Ground-space overlaps and the gap of a 5-state chain with a matrix-product ground state

On an infinite chain with the states |0⟩, |1⟩, |2⟩, |3⟩, |4⟩, Ω has amplitudes ⋯A(s₁)A(s₂)⋯, where
A(0) = [[0,0,2], [0,0,1], [0,2,0]]
A(1) = [[1,1,0], [2,0,0], [0,0,0]]
A(2) = [[0,0,1], [0,0,−3], [0,0,0]]
A(3) = [[0,1,0], [3,2,0], [0,0,2]]
A(4) = [[1,−2,0], [1,1,0], [0,0,0]]
In H = Σhᵢ, each h projects 2 adjacent sites on the kernel of their density matrix in Ω. Bound the bulk gap Δ.

All bounds are rounded outwards (lower ones down, upper ones up). Percentages come from the printed bounds.

The entries of A(s₁)A(s₂) give the 2-site states that occur in Ω:
(1,1): 3|11⟩ + 3|13⟩ + 2|14⟩ + 2|31⟩ + 3|33⟩ + |34⟩ − 3|41⟩ − 6|43⟩ − |44⟩
(1,2): 4|00⟩ + |11⟩ + 3|13⟩ − |14⟩ + 2|20⟩ + 2|33⟩ + |34⟩ + |41⟩ − 3|43⟩ − 4|44⟩
(1,3): 4|03⟩ + 3|10⟩ − 2|12⟩ + 2|23⟩ + |30⟩ − 3|32⟩ + 7|42⟩
(2,1): 2|11⟩ + 2|14⟩ + 7|31⟩ + 6|33⟩ + 5|34⟩ + 3|41⟩ + 3|43⟩ + 2|44⟩
(2,2): 2|00⟩ + 2|11⟩ + 2|13⟩ − 4|14⟩ − 6|20⟩ + 3|31⟩ + 7|33⟩ − 4|34⟩ + |41⟩ + 3|43⟩ − |44⟩
(2,3): 2|03⟩ + 4|10⟩ + 2|12⟩ − 6|23⟩ + 8|30⟩ − 3|32⟩ + 3|40⟩ − 2|42⟩
(3,1): 4|01⟩ + 6|03⟩ + 2|04⟩
(3,2): 4|03⟩ + 2|04⟩ + 4|30⟩
(3,3): 2|00⟩ − 6|02⟩ + 4|33⟩
They span 9 of 25 dimensions. Products of length 2 span all 3×3 matrices and 3 sites have exactly 9 zero-energy states. So on any longer stretch those differ only by their end indices, and Ω is the infinite chain's only one.

Lower bounds. Let εₘ be the least nonzero level of m consecutive terms with open ends. Terms more than 1 apart commute, so their products are ≥ 0, and ‖h‖ ≤ 1. Squaring the block and adding its translates, as Knabe did, then gives Δ ≥ (mεₘ − 1)/(m − 1), which no length below makes positive. A semidefinite program also finds a γ for which H² − γH splits into positive m-term pieces and positive distant products, so Δ ≥ γ.
m | largest matrix | εₘ ≥ | unknowns in the program | γ | seconds
2 | 61 | 0.0650 | 52 | fails (≈ −0.55) | 0.1
3 | 312 | 0.0690 | 3252 | 0.00869 | 15

The transfer map E(X) = ΣA(s)XA(s)ᵀ is [[2,−1,−1,6,5], [3,1,3,0,−1], [3,3,1,0,−1], [14,7,7,5,10], [0,0,0,4,4]] on X₁₁,X₁₂,X₂₁,X₂₂,X₃₃ and [[0,2,0,4], [6,4,0,2], [0,4,0,2], [0,2,6,4]] on X₁₃,X₂₃,X₃₁,X₃₂. From (x + 2)(x² − 2x + 12)(x² − 6x − 36)(x⁴ − 15x³ − 36x² + 190x − 560) = 0 its top eigenvalue is λ = 16.60, with left eigenvector L = [[1,0.4039,0], [0.4039,0.8699,0], [0,0,1.023]] and right R = [[1,0.1883,0], [0.1883,1.974,0], [0,0,0.6266]]. The next in modulus is 9.71, so the correlation length is 1.86.

Inner products of n-site ground states are entries of Eⁿ, here block by block:
E²: [[82,36,36,62,92], [18,7,3,14,7], [18,3,7,14,7], [140,49,49,149,146], [56,28,28,36,56]]; [[12,16,24,20], [24,32,12,40], [24,20,12,16], [12,40,24,32]]
E³: [[1248,496,496,1170,1326], [262,96,104,206,248], [262,104,96,206,248], [2660,1099,1099,2169,2676], [784,308,308,740,808]]; [[96,224,120,208], [192,304,240,344], [120,208,96,224], [240,344,192,304]]
They fix δ = ‖G_XY G_YZ − G_XYZ‖, where G projects on the zero-energy states of adjacent stretches X, Y, Z. Following Fannes, Nachtergaele and Werner, cover the chain by blocks XY of m terms, s = |X| = |Z| sites apart. Each is at least εₘ(1 − G), and those projectors add up to an operator with gap at least 1 − 2δ. Averaging over the s placements gives Δ ≥ (s/m)εₘ(1 − 2δ):
2+1+2 sites: δ ≤ 0.782, no bound
2+2+2 sites: δ ≤ 0.448, Δ ≥ (2/3)·0.0690·0.104 ≥ 0.00478
Nachtergaele's martingale method instead sorts an excitation by the leftmost site Z at which it leaves the ground space. If YZ has n sites and m terms, X is infinite and δ√n < 1, then Δ ≥ εₘ(1 − δ√n)²/m:
∞+2+1 sites: δ ≤ 0.472, δ√3 ≤ 0.818, Δ ≥ 0.0650·0.182²/2 ≥ 0.00107
∞+3+1 sites: δ ≤ 0.26, δ√4 ≤ 0.52, Δ ≥ 0.0690·0.48²/3 ≥ 0.00529

One site has density matrix [[0.2083,0,−0.0283,0,0], [0,0.1501,0,0.1952,0.0135], [−0.0283,0,0.0689,0,0], [0,0.1952,0,0.4264,0.0291], [0,0.0135,0,0.0291,0.1463]]. A single mode Σₓe^(ikx)(Oₓ − ⟨O⟩)Ω is orthogonal to Ω, so Δ is at most its energy f/S, where f and S are the Fourier sums over all x of ⟨O₀†HOₓ⟩ and of the connected Cₓ = ⟨O₀†Oₓ⟩. Cₓ and S come from unrounded values. The 9 best distinct bounds from the |s⟩⟨t|, with k the best multiple of π/2 or π/3 for each O:
O | ⟨O⟩ | C₀, C₁, C₂ | f | k | S | Δ ≤
|0⟩⟨0| | 0.208 | 0.165, 0.0122, 0.00468 | 0.1495 + 0.05177 cos k | π | 0.1516 | 0.645
|0⟩⟨1| | 0 | 0.150, 0, 0.00131 | 0.1250 + 0.008597 cos k | 2π/3 | 0.1536 | 0.786
|0⟩⟨3| | 0 | 0.426, 0.0587, 0.0416 | 0.3125 + 0.07434 cos k | 0 | 0.7421 | 0.522
|0⟩⟨4| | 0 | 0.146, 0, 0.00271 | 0.1201 + 0.01977 cos k | π | 0.1570 | 0.640
|2⟩⟨2| | 0.0689 | 0.0641, −0.00474, 0.00425 | 0.0593 − 0.00620 cos k | π | 0.0862 | 0.760
|3⟩⟨0| | 0 | 0.208, 0.0587, 0.0416 | 0.1636 + 0.01898 cos k | 0 | 0.5241 | 0.349
|3⟩⟨2| | 0 | 0.0689, 0.00939, 0.00526 | 0.04300 + 0.009234 cos k | 0 | 0.1131 | 0.462
|3⟩⟨4| | 0.0291 | 0.145, −0.0200, 0.00637 | 0.1476 − 0.005871 cos k | π | 0.2043 | 0.752
|4⟩⟨1| | 0.0135 | 0.150, −0.0139, 0.000260 | 0.138 − 0.0113 cos k | π | 0.179 | 0.835
Optimizing a plane wave of one tensor that replaces the A's on 1, 2, 3 sites (36, 180, 900 parameters, 6 s) gives Δ ≤ 0.0531, 0.0427, 0.0417 at k = 0.

So 0.00869 ≤ Δ ≤ 0.0417, a width of 79% of the upper bound. Overlapping blocks reach 11% of the upper bound, and the martingale method 13%.